Three strictly correlated electrons in a nanocrystal of 16 cubes

In continuous space, the density ρ is constant on unit cubes, listed with their lowest corners: A (1,1,0) 0.1, B (2,1,0) 0.1, C (1,2,0) 0.2, D (2,2,0) 0.2, E (2,0,1) 0.2, F (1,1,1) 0.3, G (2,1,1) 0.2, H (3,1,1) 0.2, J (0,2,1) 0.2, K (1,2,1) 0.2, L (2,2,1) 0.2, M (2,3,1) 0.3, P (1,1,2) 0.1, Q (2,1,2) 0.1, R (1,2,2) 0.3, Y (2,2,2) 0.1. Pairs at distance d repel with w = 1/d. V is the least mean repulsion of any plan, a joint distribution of the 3 positions with density ρ.

Bounds on V are rounded outwards (lower ones down, upper ones up). Gaps come from the printed numbers.

With ∫rρ = (6.1, 6.3, 4.5) and ∫r²ρ = 37.60, the mean d² of a pair is at most (37.60 − 97.15/3) ≈ 5.22, which would need a fixed centre of mass. As w is falling and convex in d², V ≥ 1.313.

A plan on cell centres becomes a continuous one, with the same distances, when all particles slide together across their cells. This one gives V ≤ 1.530:
probability | cells | d² | repulsion, rounded
0.1 | ALP | 3, 4, 3 | 0.577 + 0.500 + 0.577 = 1.654
0.1 | BKQ | 3, 4, 3 | 0.577 + 0.500 + 0.577 = 1.654
0.1 | CGR | 3, 4, 3 | 0.577 + 0.500 + 0.577 = 1.654
0.1 | CHR | 6, 4, 6 | 0.408 + 0.500 + 0.408 = 1.316
0.1 | DFR | 3, 5, 2 | 0.577 + 0.447 + 0.707 = 1.731
0.1 | DFY | 3, 4, 3 | 0.577 + 0.500 + 0.577 = 1.654
0.1 | EJL | 8, 4, 4 | 0.354 + 0.500 + 0.500 = 1.354
0.1 | EKM | 5, 9, 2 | 0.447 + 0.333 + 0.707 = 1.487
0.1 | FHM | 4, 5, 5 | 0.500 + 0.447 + 0.447 = 1.394
0.1 | GJM | 5, 4, 5 | 0.447 + 0.500 + 0.447 = 1.394

For a lower bound, take any plan and round each coordinate up or down at random, independently and without bias, to a mesh of spacing h. That adds a variance of h²/6 on average, so if w″ ≤ κ the repulsion rises by at most κh²/6 for each pair and axis, or 3κh²/2 in all. Lowering 1/d to (3c² − d²)/(2c³) for d < c makes κ = 2/c³. Whatever the plan, each cell's weight goes equally to its corners, giving node occupations m. So for any potential u on the nodes, the rounded plan costs at least the mesh bound, Σmu + min(repulsion − Σu), minimized over all their configurations. For h = 1 and c = 2.5, with an optimal u rounded:
y = 1, z = 0, x = 1, 2, 3: m = 0.0125, 0.025, 0.0125; u = 0.047, 0.104, 0.049
y = 2, z = 0, x = 1, 2, 3: m = 0.0375, 0.075, 0.0375; u = 0.119, 0.188, 0.121
y = 3, z = 0, x = 1, 2, 3: m = 0.025, 0.05, 0.025; u = 0.067, 0.136, 0.069
y = 0, z = 1, x = 2, 3: m = 0.025, 0.025; u = 0.047, 0
y = 1, z = 1, x = 1, 2, 3, 4: m = 0.05, 0.1125, 0.0875, 0.025; u = 0.174, 0.252, 0.176, 0
y = 2, z = 1, x = 0, 1, 2, 3, 4: m = 0.025, 0.125, 0.1875, 0.1125, 0.025; u = 0.067, 0.267, 0.371, 0.269, 0.069
y = 3, z = 1, x = 0, 1, 2, 3: m = 0.025, 0.075, 0.1375, 0.0875; u = 0.015, 0.203, 0.284, 0.205
y = 4, z = 1, x = 2, 3: m = 0.0375, 0.0375; u = 0.084, 0.03
y = 0, z = 2, x = 2, 3: m = 0.025, 0.025; u = 0.047, 0
y = 1, z = 2, x = 1, 2, 3, 4: m = 0.05, 0.1125, 0.0875, 0.025; u = 0.174, 0.252, 0.176, 0
y = 2, z = 2, x = 0, 1, 2, 3, 4: m = 0.025, 0.1375, 0.1875, 0.1, 0.025; u = 0.067, 0.267, 0.371, 0.269, 0.069
y = 3, z = 2, x = 0, 1, 2, 3: m = 0.025, 0.0875, 0.1375, 0.075; u = 0.015, 0.203, 0.284, 0.205
y = 4, z = 2, x = 2, 3: m = 0.0375, 0.0375; u = 0.084, 0.03
y = 1, z = 3, x = 1, 2, 3: m = 0.0125, 0.025, 0.0125; u = 0.047, 0.104, 0.049
y = 2, z = 3, x = 1, 2, 3: m = 0.05, 0.075, 0.025; u = 0.119, 0.188, 0.121
y = 3, z = 3, x = 1, 2, 3: m = 0.0375, 0.05, 0.0125; u = 0.067, 0.136, 0.069
Rounded down, Σmu is 0.6082 and the minimum is 0.6016, with particles at (3, 1, 1), (3, 4, 1) and (1, 2, 2).

Finer meshes, with upper bounds from sliding plans across cells of side h (the best of which stands for V in gap/V), give
h | nodes | c | mesh bound | 3κh²/2, rounded up | V ≥ | V ≤ | gap/V | time
1 | 52 | 2.5 | 1.209 | 0.192 | 1.017 | 1.530 | 36% | 0.05 s
1/2 | 247 | 2.2 | 1.318 | 0.071 | 1.247 | 1.426 | 13% | 2 s
None of these lower bounds beats the first one, from the moments.

Averages over the finest plan (uncertified):
one electron in | the others' centre | nearest neighbour
A, around (1.5, 1.5, 0.5) | (2.1, 2.4, 1.9) | 1.9
B, around (2.5, 1.5, 0.5) | (1.8, 2.5, 1.9) | 1.9
C, around (1.5, 2.5, 0.5) | (2.3, 1.9, 2.0) | 1.9
D, around (2.5, 2.5, 0.5) | (1.8, 1.8, 1.9) | 1.9
E, around (2.5, 0.5, 1.5) | (1.9, 2.5, 1.5) | 2.1
F, around (1.5, 1.5, 1.5) | (2.5, 2.5, 1.5) | 1.8
G, around (2.5, 1.5, 1.5) | (1.6, 2.7, 1.5) | 1.9
H, around (3.5, 1.5, 1.5) | (1.6, 2.3, 1.5) | 2.2
J, around (0.5, 2.5, 1.5) | (2.4, 2.0, 1.5) | 2.0
K, around (1.5, 2.5, 1.5) | (2.5, 1.8, 1.5) | 1.8
L, around (2.5, 2.5, 1.5) | (1.4, 1.8, 1.5) | 1.9
M, around (2.5, 3.5, 1.5) | (2.0, 1.7, 1.5) | 2.0
P, around (1.5, 1.5, 2.5) | (2.2, 2.4, 1.1) | 1.9
Q, around (2.5, 1.5, 2.5) | (1.8, 2.5, 1.1) | 1.9
R, around (1.5, 2.5, 2.5) | (2.3, 1.8, 1.1) | 2.0
Y, around (2.5, 2.5, 2.5) | (1.9, 1.8, 1.0) | 1.9